Order of two Bloch levels at k = (1, 0) in a centred rectangular lattice with plane group cm

A particle in the infinite continuum has H = −∇² + V, with

V = −0.6 C₁ + 0.6 C₂ − 0.3 C₃
C₁ = cos x cos y
C₂ = cos x sin y
C₃ = cos 2y

The coordinates are the phases bᵢ·r of the conventional cell's reciprocal basis, so ∇² = ∂x² + 2∂y², with energies in units of ħ²b₁²/2m. Reciprocal vectors G = (h, j) have integer entries with h + j even, and |G|² = h² + 2j².

At Bloch vector k = (1, 0), sector A is even under (x, y) → (−x, y). Sector B is odd under (−x, y). Bound their lowest levels, E_A and E_B, and Δ = E_B − E_A.

Bounds are rounded outwards (lower ones down, upper ones up). Percentages, and bounds on Δ for this V, come from the printed numbers.

Term by term V ≥ −(0.6×1 + 0.6×1 + 0.3×1) = −1.5, and subdividing the cell proves V ≥ v = −1.

Sector A has symmetrized waves of kinetic energy 1, 2, 2, …, of which eight are needed.

function | kinetic energy t | mean square
f₁ = cos x | 1 | 1/2
f₂ = cos y | 2 | 1/2
f₃ = sin y | 2 | 1/2
f₄ = cos 2x cos y | 6 | 1/4
f₅ = cos 2x sin y | 6 | 1/4
f₆ = cos x cos 2y | 9 | 1/4
f₇ = cos x sin 2y | 9 | 1/4
f₈ = cos 3y | 18 | 1/2

C₁f₁ = (1/2) f₂ + (1/2) f₄
C₂f₁ = (1/2) f₃ + (1/2) f₅
C₃f₁ = f₆
Vf₁ = −0.3 f₂ + 0.3 f₃ − 0.3 f₄ + 0.3 f₅ − 0.3 f₆
C₁f₂ = (1/2) f₁ + (1/2) f₆
C₂f₂ = (1/2) f₇
C₃f₂ = (1/2) f₂ + (1/2) f₈
Vf₂ = −0.3 f₁ − 0.15 f₂ − 0.3 f₆ + 0.3 f₇ − 0.15 f₈

So f₁ has energy θ = 1, and squared couplings (after normalization) w₂ = 0.3² = 0.09, w₃ = 0.3² = 0.09, w₄ = 0.3²/2 = 0.045, w₅ = 0.3²/2 = 0.045 and w₆ = 0.3²/2 = 0.045. Orthogonal to f₁ and f₂, H ≥ t + v ≥ 2 − 1 = 1. So E = 0.642 is a lower bound if the Schur complement of H − E on f₁ and f₂ is nonnegative. Each other function lowers that by at most the product of its couplings over t + v − E, which leaves 1/2 × [[a, b], [b, c]], with
a = 0.358 − 0.09/0.358 − 0.09/4.358 − 0.045/7.358 ≥ 0.0798
c = 1.208 − 0.09/7.358 − 0.0225/16.358 ≥ 1.1943
|b| = |−0.3 − 0.045/7.358| ≤ 0.3062
As a > 0 and ac ≥ b², E_A ≥ 0.642. From above, f₁ + u f₂ has energy (1 − 0.6 u + 1.85 u²)/(1 + u²), and u = 0.32 gives E_A ≤ 0.905.

Sector B starts at t = 1, 6, 6, …, of which nine are needed.

function | t | mean square
g₁ = sin x | 1 | 1/2
g₂ = sin 2x sin y | 6 | 1/4
g₃ = sin 2x cos y | 6 | 1/4
g₄ = sin 3x | 9 | 1/2
g₅ = sin x sin 2y | 9 | 1/4
g₆ = sin x cos 2y | 9 | 1/4
g₇ = sin 3x sin 2y | 17 | 1/4
g₈ = sin 3x cos 2y | 17 | 1/4
g₉ = sin 2x sin 3y | 22 | 1/4

C₁g₁ = (1/2) g₃
C₂g₁ = (1/2) g₂
C₃g₁ = g₆
Vg₁ = 0.3 g₂ − 0.3 g₃ − 0.3 g₆
C₁g₂ = (1/4) g₅ + (1/4) g₇
C₂g₂ = (1/4) g₁ + (1/4) g₄ − (1/4) g₆ − (1/4) g₈
C₃g₂ = −(1/2) g₂ + (1/2) g₉
Vg₂ = 0.15 g₁ + 0.15 g₂ + 0.15 g₄ − 0.15 g₅ − 0.15 g₆ − 0.15 g₇ − 0.15 g₈ − 0.15 g₉

Here θ = 1, and w₂ = 0.3²/2 = 0.045, w₃ = 0.3²/2 = 0.045 and w₆ = 0.3²/2 = 0.045. Keeping g₁ and g₂, with E = 0.974 below 6 − 1:
a = 0.026 − 0.045/4.026 − 0.045/7.026 ≥ 0.00841
c = 2.588 − 0.045/7.026 − 0.0225/15.026 − 0.01125/20.026 ≥ 2.57953
|b| = |0.15 − 0.0225/7.026| ≤ 0.1468
As a > 0 and ac ≥ b², E_B ≥ 0.974. From above, g₁ + u g₂ has energy (1 + 0.3 u + 3.075 u²)/(1 + 0.5 u²), and u = −0.058 gives E_B ≤ 0.9913.

So far 0.069 ≤ Δ ≤ 0.3493, which already puts A lower. Now let P project on a sector's n functions of least kinetic energy, listed above or not. Ritz's upper bound ignores the rest. Schur's lower bound keeps the couplings to them, but lowers V to −1 among them. Aronszajn's lowers W = V + 1 ≥ 0 to WP(PWP)⁻¹PW, and also bounds the second level, which Temple's inequality needs.

sector | n | Ritz (upper) | Schur | Aronszajn | Temple | (upper − best lower)/splitting | time
A | 1 | 1.00 | 0.56 | 0.64 | no bound | 229% | 3 ms
A | 3 | 0.842 | 0.815 | 0.816 | 0.712 | 17% | 3 ms
A | 8 | 0.81943 | 0.81918 | 0.81919 | 0.81581 | 0.15% | 3 ms
A | 21 | 0.81920072 | 0.81920070 | 0.81920070 | 0.81920033 | 1.3×10⁻⁵% | 4 ms
B | 1 | 1.000 | 0.971 | 0.972 | 0.966 | 18% | 3 ms
B | 3 | 0.9821 | 0.9755 | 0.9756 | 0.9725 | 4.1% | 3 ms
B | 8 | 0.976364 | 0.976352 | 0.976352 | 0.976315 | 0.0076% | 3 ms
B | 19 | 0.97635267 | 0.97635266 | 0.97635266 | 0.97635264 | 6.4×10⁻⁶% | 4 ms

Hence 0.15715194 ≤ Δ ≤ 0.15715197, and A is lower. Among all the levels at this k (uncertified), E_A is band 1 and E_B is band 2.

First-order perturbation theory gives Δ = 0, missing the splitting. Second order gives 1 − 0.18/1 − 0.09/5 − 0.045/8 ≈ 0.796375 for A, which is provably too low, by about 15% of |Δ|. For B it gives 1 − 0.09/5 − 0.045/8 ≈ 0.976375, which is provably too high, by about 0.014% of |Δ|.

By Hellmann–Feynman, ⟨C⟩ is a level's slope in that term's amplitude. Every term has mean 0 in f₁ and g₁. The means in the converged states are uncertified, and the last column is proved.

term | mean in state A | in state B | Δ without the term
C₁ | 0.30 | 0.03 | [0.0705, 0.0706]
C₂ | −0.22 | −0.03 | [0.0975, 0.0976]
C₃ | 0.05 | 0.04 | [0.154, 0.155]